Weighted clusters for the spin-1/2 XXZ model in a field on a four-coordinated hexagonal net, J = (0.6, 0.8, 1), Δ = 0.5, h = 1.2

Spins 1/2 sit on an infinite four-coordinated hexagonal net. Its 3D cell has twelve sites (A1 to A12), and A5(1,0,0) is A5 shifted by (1,0,0) cells. Each cell's 24 bonds form three symmetry classes:
class 1, J₁ = 0.6: A1–A5(1,0,0), A2–A10(1,1,0), A3–A6(0,−1,0), A4–A8(−1,−1,1), A7–A9(0,1,0), A11–A12(−1,0,1) (making dimers)
class 2, J₂ = 0.8: A1–A2, A1–A3, A2–A7, A3–A4, A4–A11, A5–A6, A5–A10, A6–A8(0,0,1), A7–A11(0,0,−1), A8–A12, A9–A10, A9–A12 (making chains)
class 3, J₃ = 1: A1–A9, A2–A12, A3–A10, A4–A5, A6–A11, A7–A8 (making dimers)
H = Σ J (SˣᵢSˣⱼ + SʸᵢSʸⱼ + Δ SᶻᵢSᶻⱼ) − h Σ Sᶻᵢ counts each bond once, with Δ = 0.5, h = 1.2 and ħ = 1. Bound the ground-state energy per site, e.

Bounds are rounded outwards (lower ones down, upper ones up). Unless stated otherwise, gaps and percentages come from the printed numbers.

Let t₁, t₂, t₃ be the means of ⟨SˣSˣ + SʸSʸ⟩ over each class, z₁, z₂, z₃ those of ⟨SᶻSᶻ⟩ over each class and m that of ⟨Sᶻ⟩ over the sites. Then e = 0.3 t₁ + 0.8 t₂ + 0.5 t₃ + 0.15 z₁ + 0.4 z₂ + 0.25 z₃ − 1.2 m. Let each bond take the field 0.375 |J| from each end. One bond splits by its total Sᶻ, with levels −0.375, 0.225, −0.15, 0.3 in class 1; −0.5, 0.3, −0.2, 0.4 in class 2; −0.625, 0.375, −0.25, 0.5 in class 3. Term by term, e ≥ −(1/2) × 0.375 − 0.5 − (1/2) × 0.625 = −1.0000.

Any state bounds e from above. These repeat a unit along the given cell vectors, perhaps with commuting or disjoint gates on top, so that interval arithmetic can evaluate them on the infinite lattice.
optimized unit | repeated by | e ≤
twelve unentangled spins | (1,0,0) (0,1,0) (0,0,1) | −0.55 + 10⁻⁶
twelve spins with 24 commuting gates exp(−iθSᶻSᶻ), one a bond, in local axes | (1,0,0) (0,1,0) (0,0,1) | −0.5894
one 12-site cluster | (1,0,0) (0,1,0) (0,0,1) | −0.5872
one 12-site cluster joined by three 4-site gates | (1,0,0) (0,1,0) (0,0,1) | −0.5968

For Anderson's cluster bound, spread one cell's total couplings, 3.6 for t₁, 9.6 for t₂, 6 for t₃, 1.8 for z₁, 4.8 for z₂, 3 for z₃ and −14.4 for m, over the matching terms in a cluster, to make an operator W. Averaged over its symmetry copies, ⟨W⟩ = 12e in the ground state, so e ≥ λ/12 for its lowest eigenvalue λ. The weights can be tuned, and other terms added with weights that cancel over equivalent places, since neither changes that average. These are six of 50 clusters tried with tuned weights, each the best trade-off of bound and simplicity in its size range, except V, picked as a weaker contrast:
I, A1 with its four neighbours and one further site: A1, A9, A3, A2, A5(1,0,0), A10
II, a class-3 bond with its six neighbours: A1, A9, A2, A10, A3, A12, A5(1,0,0), A7(0,−1,0)
III, a class-3 bond with its six neighbours and two further sites: A1, A9, A2, A10, A3, A12, A5(1,0,0), A7(0,−1,0), A5, A7
IV, a square with its eight neighbours: A1, A2, A12, A9, A7, A10, A3, A8, A7(0,−1,0), A10(1,1,0), A5(1,0,0), A11(1,0,−1)
V, a class-3 bond with its six neighbours and four further sites: A1, A9, A2, A10, A3, A12, A5(1,0,0), A7(0,−1,0), A5, A7, A6(0,−1,0), A11(1,0,−1)
VI, a square with its eight neighbours and two further sites: A1, A2, A12, A9, A7, A10, A3, A8, A7(0,−1,0), A10(1,1,0), A5(1,0,0), A11(1,0,−1), A5, A11(0,0,−1)

The table has certified lower bounds on e, with the number of free weights in brackets. The gap is from a row's best bound to the best trial state's energy, relative to that energy's magnitude, 0.5968.
cluster | sites | bonds by class | equal weights | tuned weights | added pair terms | added three-site terms | gap | seconds
I | 6 | 1+3+2 | −0.7417 | −0.6574 (11) | −0.6530 (13) | −0.6530 (29) | 9.4% | 0.2
II | 8 | 2+4+3 | −0.7164 | −0.6337 (7) | none free | −0.6332 (15) | 6.1% | 0.4
III | 10 | 2+6+3 | −0.7132 | −0.6295 (10) | −0.6277 (16) | −0.6270 (56) | 5.1% | 2
IV | 12 | 4+6+4 | −0.7208 | −0.6201 (13) | −0.6181 (29) | −0.6177 (141) | 3.5% | 36
V | 12 | 4+6+3 | −0.7507 | −0.6247 (13) | −0.6207 (29) | −0.6197 (141) | 3.8% | 47
VI | 14 | 4+8+4 | −0.7214 | −0.6188 (16) | −0.6169 (48) | not run | 3.4% | 37
On VI, tuned weights close 82% of the gap from −0.7214 and added pair terms 1.5%.

Number the sites of III from 1 to 10. Each row's terms share its weight evenly.
for | terms | equal weight | mean in a ground state of that W | tuned weight
t₁ | 1–7, 2–8 | 3.6 | −0.204 | 3.6
t₂ | 1–3, 2–4 | 3.2 | −0.244 | 6.6
t₂ | 1–5, 2–6 | 3.2 | −0.237 | 2
t₂ | 3–10, 4–9 | 3.2 | −0.227 | 1
t₃ | 1–2 | 2 | −0.307 | 6.5
t₃ | 3–6, 4–5 | 4 | −0.347 | −0.5
z₁ | 1–7, 2–8 | 1.8 | −0.025 | 1.8
z₂ | 1–3, 2–4 | 1.6 | −0.066 | 0
z₂ | 1–5, 2–6 | 1.6 | −0.058 | 4.2
z₂ | 3–10, 4–9 | 1.6 | −0.054 | 0.6
z₃ | 1–2 | 1 | −0.094 | −0.5
z₃ | 3–6, 4–5 | 2 | −0.126 | 3.5
m | 1, 2 | −2.88 | 0.035 | −8.1
m | 3, 4 | −2.88 | −0.007 | −2.8
m | 5, 6 | −2.88 | 0.182 | −2.2
m | 7, 8 | −2.88 | 0.399 | −1
m | 9, 10 | −2.88 | 0.391 | −0.3
Equal weights let m be −0.007 on site 3 but 0.399 on the equivalent site 7. Tuning gives these two terms the weights −1.4 and −0.50, and both means become 0.200 in a mixture of the tuned W's lowest states. For total Sᶻ = 0, 1, 2, 3, 4, W's lowest levels are −7.4427, −7.5342, −7.5544, −7.4556, −6.8863, and no other sector goes below the least of them. With these rounded weights, interval Cholesky factorization proves W ≥ −7.5544, so e ≥ −0.6296. The table's −0.6295 comes from a separate certificate, with the weights tuned to seven decimals.

That optimum still tells apart operators that the lattice makes equivalent. Added terms equalize the sets (a) and (b) in turn, each the best of up to four tried, using two of the six further free weights.
set | added terms | mean just before its turn | weight
(a) | SˣSˣ + SʸSʸ on 1–10, 2–9 | 0.188 | −1.12
(a) | SˣSˣ + SʸSʸ on 3–5, 4–6 | 0.216 | 1.12
(b) | SˣSˣ + SʸSʸ on 1–4, 2–3 | 0.203 | −0.31
(b) | SˣSˣ + SʸSʸ on 5–9, 6–10 | 0.213 | 0.31
The 17 earlier weights are now 3.6, 6.36, 2.91, 0.33, 6.45, −0.45, 1.8, 0.23, 3.97, 0.6, 0.45, 2.55, −9.11, −2.15, −1.84, −1.05, −0.25. With this rounding, W ≥ −7.5343, so e ≥ −0.6279, a gain of 0.0017. With unrounded weights, the two steps bring 92% and 8% of the gain. The table's −0.6277 comes from a separate certificate, with all 16 free weights tuned to seven decimals.

The best lower bound is the table's entry for VI with added pair terms, whose certificate isn't printed. So −0.6169 ≤ e ≤ −0.5968, which is 0.0468 to 0.0669 below the unentangled state's −0.55. Diagonalizing 12 sites with periods (1,0,0) (0,1,0) (0,0,1) gives an uncertified −0.6154.
uncertified mean | optimum of cluster VI | best trial state | difference × coefficient in e
t₁ | −0.2231 | −0.1950 | 0.0084
t₂ | −0.2278 | −0.2212 | 0.0053
t₃ | −0.2472 | −0.2403 | 0.0035
z₁ | 0.0085 | 0.0164 | 0.0012
z₂ | −0.0003 | 0.0055 | 0.0023
z₃ | −0.0112 | −0.0049 | 0.0016
m | 0.2019 | 0.2039 | −0.0024
The last column adds up to 0.0199, which differs from cluster VI's gap of 0.0201 owing to rounding.

Retuning cluster IV, without added terms, at other values of h gives these bounds, beside some of its uncertified means:
h | e ≥ | m
0.45 | −0.5232 | 0.07
0.7 | −0.5445 | 0.10
0.95 | −0.5773 | 0.16
1.45 | −0.6765 | 0.25
1.7 | −0.7421 | 0.30
2.2 | −0.9167 | 0.42
Used as a trial state at another h, the original ground state has energy e + (−m)(h − 1.2), which can't be below that row's bound. Since e ≤ −0.5968, h = 1.7 gives m ≤ (−0.7421 + 0.5968)/(−0.5) ≤ 0.291 and h = 0.7 gives m ≥ (−0.5445 + 0.5968)/0.5 ≥ 0.104.